Closed walks for free fermions on the infinite star lattice

Each site has one fermion mode, and the number of particles is free. Letters name the sites of a cell, subscripts give the cell's coordinates, and H is the sum of h over all translations. Enclose the ground-state energy per cell, e₀, for
  (a) h = (−a₀₀†b₀₀ − a₀₀†c₀₀ − b₀₀†c₀₀ − d₀₀†f₀₀ − d₀₀†g₀₀ − f₀₀†g₀₀ − 2a₀₀†d₀₀ − 2f₀₀†b₁₀ − 2g₀₀†c₀₁ + h.c.) − a₀₀†a₀₀ − b₀₀†b₀₀ − c₀₀†c₀₀ − d₀₀†d₀₀ − f₀₀†f₀₀ − g₀₀†g₀₀
  (b) h = (−a₀₀†b₀₀ − a₀₀†c₀₀ − b₀₀†c₀₀ − d₀₀†f₀₀ − d₀₀†g₀₀ − f₀₀†g₀₀ − 2a₀₀†d₀₀ − 2f₀₀†b₁₀ − 2g₀₀†c₀₁ + h.c.)

Bounds, including intermediate ones, are rounded outwards (lower ones down, upper ones up). Percentages come from the rounded numbers as printed.

(a) Let T be the one-particle matrix, with traces per cell. Filling its negative levels gives e₀ = (tr T − S)/2, with S = tr |T|. S is bounded through the traces of powers of T, which are sums over closed walks. Here tr T = −6. Applied to each site's unit vector, T, T² and T³ give the nonzero amplitudes (with × marking repeats)
  site a (and b, c, d, f, g, in another order): {−2, −1 ×3}, {2 ×4, 3 ×2, 4, 7}, {−22, −21, −17 ×2, −8 ×4, −4 ×2, −2 ×4}
Their squared norms add up to tr T² = 6·7 = 42, tr T⁴ = 6·99 = 594 and tr T⁶ = 6·1807 = 10842. By Hölder's inequality, √((tr T²)³/tr T⁴) ≤ S ≤ √(n tr T²) for n sites. That is √(42³/594) ≤ S ≤ √(6·42), or 11.1681 ≤ S ≤ 15.8746.

By the rows' sums of absolute values, every level has a size x between 0 and 5. Sum over the levels a polynomial that is nonnegative there, and whose only odd power is x:
  (x − 2)²(5 − x)(x + 9) = −x⁴ + 57x² − 196x + 180, so S ≤ (−594 + 57·42 + 180·6)/196 = 720/49 ≤ 14.6939
  (x² − 6x + 7)²(x² + 12x + 43) = x⁶ − 51x⁴ + 1191x² − 3024x + 2107, so S ≤ (10842 − 51·594 + 1191·42 + 2107·6)/3024 = 3601/252 ≤ 14.2897
  x(x − 3)²(5 − x)(11x² + 121x + 384) = −11x⁶ + 518x⁴ − 9531x² + 17280x, so S ≥ (11·10842 − 518·594 + 9531·42)/17280 = 2207/180 ≥ 12.2611
Finally, e₀ = (−6 − S)/2.

Hence −10.1449 ≤ e₀ ≤ −9.1305, a gap of 17% of the upper bound's depth below the spectrum's mean (at −3). A grid of wavevectors gives −9.877 (uncertified).

(b) Here tr T = 0. Applied to each site's unit vector, T, T² and T³ give the nonzero amplitudes
  site a (and b, c, d, f, g): {−2, −1 ×2}, {1 ×2, 2 ×4, 6}, {−16, −11 ×2, −4 ×2, −2 ×9}
So tr T² = 6·6 = 36, tr T⁴ = 6·54 = 324 and tr T⁶ = 6·566 = 3396. By Hölder's inequality, √(36³/324) ≤ S ≤ √(6·36), or 12 ≤ S ≤ 14.6970.

Now x ≤ 4:
  (x − 2)²(4 − x)(x + 8) = −x⁴ + 44x² − 144x + 128, so S ≤ (−324 + 44·36 + 128·6)/144 = 169/12 ≤ 14.0834
  (x² − 5x + 5)²(x² + 10x + 30) = x⁶ − 35x⁴ + 575x² − 1250x + 750, so S ≤ (3396 − 35·324 + 575·36 + 750·6)/1250 = 13.8048
  x(2x − 5)²(4 − x)(36x² + 324x + 845) = −144x⁶ + 4504x⁴ − 56325x² + 84500x, so S ≥ (144·3396 − 4504·324 + 56325·36)/84500 ≥ 12.5139
Finally, e₀ = −S/2.

Hence −6.9024 ≤ e₀ ≤ −6.2569, a gap of 10% of the upper bound's depth below the spectrum's mean (at 0). A grid of wavevectors gives −6.755.